11 repelling beads joined by 11 springs

Classical beads a to k move in a plane. Each of the springs ab, bc, bk, cd, ce, cj, ef, ei, ej, fg, fh has the energy r²/2, and each of the 55 pairs of beads adds 1/r², r being their distance. Springs can cross. Enclose the lowest energy E₀.

Bounds are rounded outwards (lower ones down, upper ones up), the best c down, and energies in other dimensions up. Unless stated otherwise, gaps come from the printed bounds.

For any w > 0, 1/r² ≥ m(w) − wr²/2 with m = √(2w), and equality at w = 2/r⁴. Giving each pair a weight w leaves Σ m(w) plus a quadratic form in the positions, with the matrix Ω = L − L(w), where L is the springs' graph Laplacian and L(w) that of the weights. So Ω ⪰ 0 proves E₀ ≥ Σ m(w).

Equal weights. The degrees are 1, 3, 4, 1, 4, 3, 1, 1, 1, 2, 1, and det(λ − L) = λ(λ − 1)²(λ⁴ − 10λ³ + 28λ² − 20λ + 3)(λ⁴ − 10λ³ + 32λ² − 36λ + 11). Its lowest nonzero root, 0.2042, must cover the eigenvalue 11w of L(w), so w = 0.01856 (rounded down) and E₀ ≥ 10.59.

Paths. There are 11, 16, 16, 8, 4 pairs at graph distances D = 1, 2, 3, 4, 5. Try w = c/D⁴. By Cauchy–Schwarz a pair's r² is at most D times the sum of r² along a shortest path, so it loads each spring there by c/D³, shared equally among such paths. The loads, divided by c, are
bc ef: 1 + 5/8 + 8/27 + 6/64 + 4/125 = 2.047
ce: 1 + 4/8 + 8/27 + 8/64 + 4/125 = 1.9533
cd ei: 1 + 3/8 + 4/27 + 2/64 = 1.5544
ab bk fg fh: 1 + 2/8 + 3/27 + 2/64 + 2/125 = 1.4084
cj ej: 1 + 2/8 + 2/27 = 1.3241
Loads up to 1 keep Ω ⪰ 0, so c ≈ 0.4885. The unrounded c gives m ≈ 0.9884, 0.2471, 0.1098, 0.0618, 0.0395 and E₀ ≥ 17.23. Testing Ω directly allows c = 0.5983, for 19.07.

Free weights. E is convex in the Gram matrix of the beads, so its minimum in 10 dimensions is easy to find, and its unrounded distances give the best w, here rounded down.
pairs | D | r | w | m | r in 2D
ab bk fg fh | 1 | 1.320 | 0.659 | 1.1480 | 1.32
bc ef | 1 | 1.547 | 0.349 | 0.8355 | 1.57
cd ei | 1 | 1.361 | 0.582 | 1.0789 | 1.35
ce | 1 | 1.529 | 0.366 | 0.8556 | 1.60
cj ej | 1 | 1.259 | 0.796 | 1.2617 | 1.23
ac ck eg eh | 2 | 2.600 | 0.0437 | 0.2956 | 2.65
ak gh | 2 | 2.020 | 0.12 | 0.4899 | 1.95
bd fi | 2 | 2.222 | 0.082 | 0.4050 | 2.15
be cf | 2 | 2.906 | 0.028 | 0.2366 | 3.11
bj fj | 2 | 2.472 | 0.0535 | 0.3271 | 2.27
ci de | 2 | 2.443 | 0.0561 | 0.3350 | 2.39
dj ij | 2 | 2.257 | 0.077 | 0.3924 | 2.53
ad dk gi hi | 3 | 3.103 | 0.0215 | 0.2074 | 2.59–3.46
ae cg ch ek | 3 | 3.860 | 0.00901 | 0.1342 | 3.95–4.25
aj gj hj jk | 3 | 3.416 | 0.0146 | 0.1709 | 2.85–3.56
bf | 3 | 4.224 | 0.00628 | 0.1121 | 4.50
bi df | 3 | 3.604 | 0.0118 | 0.1536 | 3.95
di | 3 | 3.225 | 0.0184 | 0.1918 | 2.44
af bg bh fk | 4 | 5.112 | 0.00292 | 0.0764 | 5.10–5.73
ai dg dh ik | 4 | 4.468 | 0.00502 | 0.1002 | 4.85–5.01
ag ah gk hk | 5 | 5.954 | 0.00159 | 0.0564 | 5.39–6.90
Ω has the diagonal 0.121, 1.146, 1.717, 0.12, 1.717, 1.146, 0.121, 0.121, 0.12, 0.089, 0.121, and exact elimination finds only the positive pivots 0.121, 0.185, 0.196, 0.004, 0.224, 0.280, 0.0008, 0.0006, 0.0007, 0.0005. So E₀ ≥ 20.94. Weights of 14 digits (0.02 s) give 20.96, and with the best of 150 descents in 2D,
20.96 ≤ E₀ ≤ 21.13.

Relative to the upper bound, the gap is 50% with equal weights, 18% with paths, 9.7% with the best c and 0.80% with free weights. The relaxed optimum spans 6 dimensions (numerically), with Σx² = 45.1, 4.19, 3.55, 2.04, 2.04, 1.44 along its principal axes. The trial has Σx² = 52.7, 10.7. Of the gap, from unrounded values, 0.3% is the quadratic form Ω, and the tangents lose 99.7%, led by the rows of ad (22.0%), di (18.6%) and aj (14.5%). The best energies found in 1D (41.52) and in 3D (20.99) obey the same bound.